Building Bazley's bound for ¹Σ⁺, ³Σ⁺ and ³Π in LiH₃⁴⁺ (line with spacings R, 2R and R, R = 1.5 bohr)

Two electrons move in the continuum around fixed nuclei: Li, H(1), H(2) and H(3) lie on a line in that order, with spacings R, 2R and R, where R = 1.5. In atomic units Ĥ = h₁ + h₂ + 1/r₁₂, with h = −∇²/2 − 3/r_Li − 1/r_H(1) − 1/r_H(2) − 1/r_H(3). Energies omit the nuclear repulsion, 1/1.5 + 3/1.5 + 1/3 + 1/4.5 + 3/4.5 + 3/6 ≈ 4.389. The point group is C∞v, of whose rotations about the z axis only multiples of 45° are used to sort the states. In each of the sectors ¹Σ⁺ (totally symmetric), ³Σ⁺ and ³Π (transforming like x), the levels are E₀ ≤ E₁ ≤ …, with each multiplet counted once. Which configurations carry the lower bound on E₀?

Bounds are rounded outwards (lower ones down, upper ones up). Gaps and percentages come from the printed numbers.

The states of h below −0.806 are counted by the eigenvalues above 1 of its Birman–Schwinger kernel. Expanding that in 2024 Sturmians, with a bound on the rest, shows that eigenvalue number 30 is at most 0.98, so there are only 29: 11×σ + 6×π + 2×δ + φ. Gaussian orbitals |i⟩ approximate those, and 2×π + 5×σ more, marked °, allow for correlation. Bounds on their residuals prove h ≥ Σ eᵢ|i⟩⟨i| − 0.806(1 − P), where P projects on all 38. These are the main ones used below, with their radius about the centre of charge, their mean inverse distance from each kind of centre (which shows where they sit) and their e:

orbital | √⟨r²⟩ | ⟨1/r_Li⟩ | ⟨1/r_H(1)⟩ | ⟨1/r_H(2)⟩ | ⟨1/r_H(3)⟩ | e
1σ | 2.05 | 2.99 | 0.68 | 0.22 | 0.17 | −5.569
2σ | 1.39 | 0.80 | 1.35 | 0.32 | 0.21 | −2.711
3σ | 3.06 | 0.23 | 0.33 | 1.11 | 0.79 | −2.142
1π | 2.33 | 0.80 | 0.60 | 0.24 | 0.17 | −2.070
4σ | 3.2 | 0.79 | 0.43 | 0.20 | 0.16 | −1.859
5σ | 3.0 | 0.40 | 0.47 | 0.52 | 0.64 | −1.615
2π | 2.7 | 0.39 | 0.44 | 0.37 | 0.27 | −1.434
7σ | 3.7 | 0.33 | 0.36 | 0.65 | 0.54 | −1.239
4π | 4.0 | 0.38 | 0.33 | 0.23 | 0.19 | −1.108
8σ | 4.5 | 0.32 | 0.32 | 0.27 | 0.27 | −1.029
9σ | 4.7 | 0.35 | 0.27 | 0.23 | 0.23 | −0.989
6π | 4.5 | 0.27 | 0.27 | 0.28 | 0.30 | −0.829
7π° | 2.9 | 0.72 | 0.75 | 0.24 | 0.18 | −0.545
13σ° | 3.1 | 0.90 | 0.91 | 0.36 | 0.43 | −0.332
8π° | 2.8 | 1.39 | 0.58 | 0.23 | 0.17 | −0.247
15σ° | 3.7 | 1.21 | 0.43 | 0.54 | 1.11 | −0.155
16σ° | 3.2 | 1.79 | 0.68 | 0.38 | 0.72 | 0.034

Without repulsion a configuration has its bare energy, the sum of its e. A state with an electron outside P is only known to lie above −5.569 − 0.806 = −6.375, a ceiling on every bound from these orbitals. Bazley's projection restores part of the repulsion: by Cauchy–Schwarz, 1/r₁₂ is at least the operator that is (Q r₁₂ Q)⁻¹ on a set Q of configurations and 0 elsewhere, so that replacement lowers every level. A bound is set either by an eigenvalue of the matrix inside Q or by something left outside. Q starts from the lowest configuration. Each later step adds the lowest one outside if that holds the bound down, and otherwise the one that gains most at that step. The first few give a certificate: with their bare energies D on a diagonal and a rounded matrix M ≥ Q r₁₂ Q, completing squares in D + M⁻¹ − x leaves as many negative ones as there are eigenvalues below x. That is done with the exact M⁻¹ and shown rounded, without terms under 0.0005, and rounding M and x can leave it a little below the table's row for the same configurations. The conclusions use each table's last row, and not these short certificates.

¹Σ⁺ has 16·17/2 (σ⊗σ) + 8·9/2 (π⊗π) + 2·3/2 (δ⊗δ) + 1·2/2 (φ⊗φ) = 176 configurations. From above, 128 correlated Gaussians give −9.4224, which leaves 1.7156 to recover from bare (1σ)².

added to Q | its bare energy | bound set by | E₀ ≥ | recovered
(1σ)² | −5.569 − 5.569 = −11.138 | Q's matrix | −9.774 | 79.5%
1σ 4σ | −5.569 − 1.859 = −7.428 | Q's matrix | −9.750 | 80.9%
1σ 2σ | −5.569 − 2.711 = −8.280 | Q's matrix | −9.734 | 81.8%
1σ 16σ° | −5.569 + 0.034 = −5.535 | Q's matrix | −9.721 | 82.6%
1σ 15σ° | −5.569 − 0.155 = −5.724 | Q's matrix | −9.696 | 84.1%
1σ 9σ | −5.569 − 0.989 = −6.558 | Q's matrix | −9.678 | 85.1%
1σ 5σ | −5.569 − 1.615 = −7.184 | Q's matrix | −9.669 | 85.6%
all 176 |  | Q's matrix | −9.569 | 91.5%

For the first three, with x = −9.736:

rows of M | rows of M⁻¹, to four decimals | diagonal of D + M⁻¹ − x
0.734  −0.173  −0.149 | 1.4151  0.1230  0.1170 | 0.0131
−0.173  1.851  0.147 | 0.1230  0.5548  −0.0384 | 2.8628
−0.149  0.147  1.648 | 0.1170  −0.0384  0.6208 | 2.0768

The quadratic form is about 2.863(v₂ + 0.043v₁ − 0.013v₃)² + 2.076(v₃ + 0.057v₁)² + 0.0011v₁². Outside Q nothing is below 1σ 3σ at −7.711, so E₀ ≥ −9.736, against the table's −9.734.

³Σ⁺ has 16·15/2 (σ⊗σ) + 8·7/2 (π⊗π) + 2·1/2 (δ⊗δ) = 149 configurations. From above, 256 correlated Gaussians give −7.6506, which leaves 0.6294 to recover from bare 1σ 2σ.

added to Q | its bare energy | bound set by | E₀ ≥ | recovered
1σ 2σ | −5.569 − 2.711 = −8.280 | 1σ 3σ | −7.711 | 90.4%
1σ 3σ | −5.569 − 2.142 = −7.711 | Q's matrix | −7.704 | 91.5%
1σ 5σ | −5.569 − 1.615 = −7.184 | Q's matrix | −7.699 | 92.3%
1σ 7σ | −5.569 − 1.239 = −6.808 | Q's matrix | −7.695 | 92.9%
2σ 4σ | −2.711 − 1.859 = −4.570 | Q's matrix | −7.691 | 93.6%
1σ 13σ° | −5.569 − 0.332 = −5.901 | Q's matrix | −7.689 | 93.9%
1σ 8σ | −5.569 − 1.029 = −6.598 | Q's matrix | −7.686 | 94.4%
all 149 |  | Q's matrix | −7.663 | 98.0%

For the first three, with x = −7.7:

rows of M | rows of M⁻¹, to four decimals | diagonal of D + M⁻¹ − x
1.736  −0.294  −0.322 | 0.5950  0.0474  0.0591 | 0.0150
−0.294  4.796  −0.890 | 0.0474  0.2214  0.0537 | 0.2104
−0.322  −0.890  3.955 | 0.0591  0.0537  0.2697 | 0.7857

The quadratic form is about 0.786(v₃ + 0.075v₁ + 0.068v₂)² + 0.207(v₂ + 0.210v₁)² + 0.0015v₁². Outside Q nothing is below 1σ 4σ at −7.428, so E₀ ≥ −7.7, against the table's −7.699.

³Π has 16·8 (σ⊗π) + 8·2 (π⊗δ) + 2·1 (δ⊗φ) = 146 configurations. From above, 256 correlated Gaussians give −6.9876, which leaves 0.6514 to recover from bare 1σ 1π.

added to Q | its bare energy | bound set by | E₀ ≥ | recovered
1σ 1π | −5.569 − 2.070 = −7.639 | Q's matrix | −7.045 | 91.2%
1σ 4π | −5.569 − 1.108 = −6.677 | Q's matrix | −7.036 | 92.6%
1σ 8π° | −5.569 − 0.247 = −5.816 | Q's matrix | −7.031 | 93.3%
1σ 7π° | −5.569 − 0.545 = −6.114 | Q's matrix | −7.027 | 94.0%
1π 4σ | −2.070 − 1.859 = −3.929 | Q's matrix | −7.023 | 94.6%
1σ 6π | −5.569 − 0.829 = −6.398 | Q's matrix | −7.021 | 94.9%
1σ 2π | −5.569 − 1.434 = −7.003 | Q's matrix | −7.020 | 95.0%
all 146 |  | Q's matrix | −7.004 | 97.5%

For the first three, with x = −7.032:

rows of M | rows of M⁻¹, to four decimals | diagonal of D + M⁻¹ − x
1.684  −0.396  −0.162 | 0.6193  0.0769  0.0764 | 0.0123
−0.396  3.613  −0.426 | 0.0769  0.2945  0.0792 | 0.6495
−0.162  −0.426  1.741 | 0.0764  0.0792  0.6009 | 1.8169

The quadratic form is about 1.817(v₃ + 0.042v₁ + 0.044v₂)² + 0.646(v₂ + 0.114v₁)² + 0.0007v₁². Outside Q nothing is below 1σ 2π at −7.003, so E₀ ≥ −7.032, against the table's −7.031.

Taking out of the full Q every configuration with an orbital of one symmetry lowers the bounds by:

orbitals | ¹Σ⁺ | ³Σ⁺ | ³Π
σ | 1.569 (to bare (1σ)²) | 0.617 (to bare 1σ 2σ) | 0.635 (to bare 1σ 1π)
π | 0.035 | 0.004 | 0.635 (to bare 1σ 1π)
δ | under 0.001 | under 0.001 | 0.002
φ | under 0.001 | unused | under 0.001

The full bounds took 37 s. In the vector that attains each (uncertified), the slack comes from the projected repulsion and from replacing h by e. Those two parts reach from the unrounded bound up to that vector's own true energy, and so need not add up to the gap to the Gaussians' upper bound. That gap is also given relative to the ionization energy (the ion's ground energy, from a separate trial function, less this level's upper bound: −5.565 + 9.422 = 3.857 for ¹Σ⁺, −5.565 + 7.650 = 2.085 for ³Σ⁺, −5.565 + 6.987 = 1.422 for ³Π).

sector | leading weights | true − projected repulsion | ⟨h₁ + h₂⟩ − bare | gap
¹Σ⁺ | (1σ)² 0.978, 1σ 2σ 0.0084, 1σ 4σ 0.0058 | 1.6290 − 1.4818 = 0.1472 | 0.0192 | 0.1466 (3.8%)
³Σ⁺ | 1σ 2σ 0.909, 1σ 3σ 0.075, 1σ 5σ 0.0075 | 0.5593 − 0.5531 = 0.0062 | 0.0090 | 0.0124 (0.59%)
³Π | 1σ 1π 0.920, 1σ 2π 0.053, 1σ 4π 0.019 | 0.5809 − 0.5706 = 0.0103 | 0.0109 | 0.0164 (1.2%)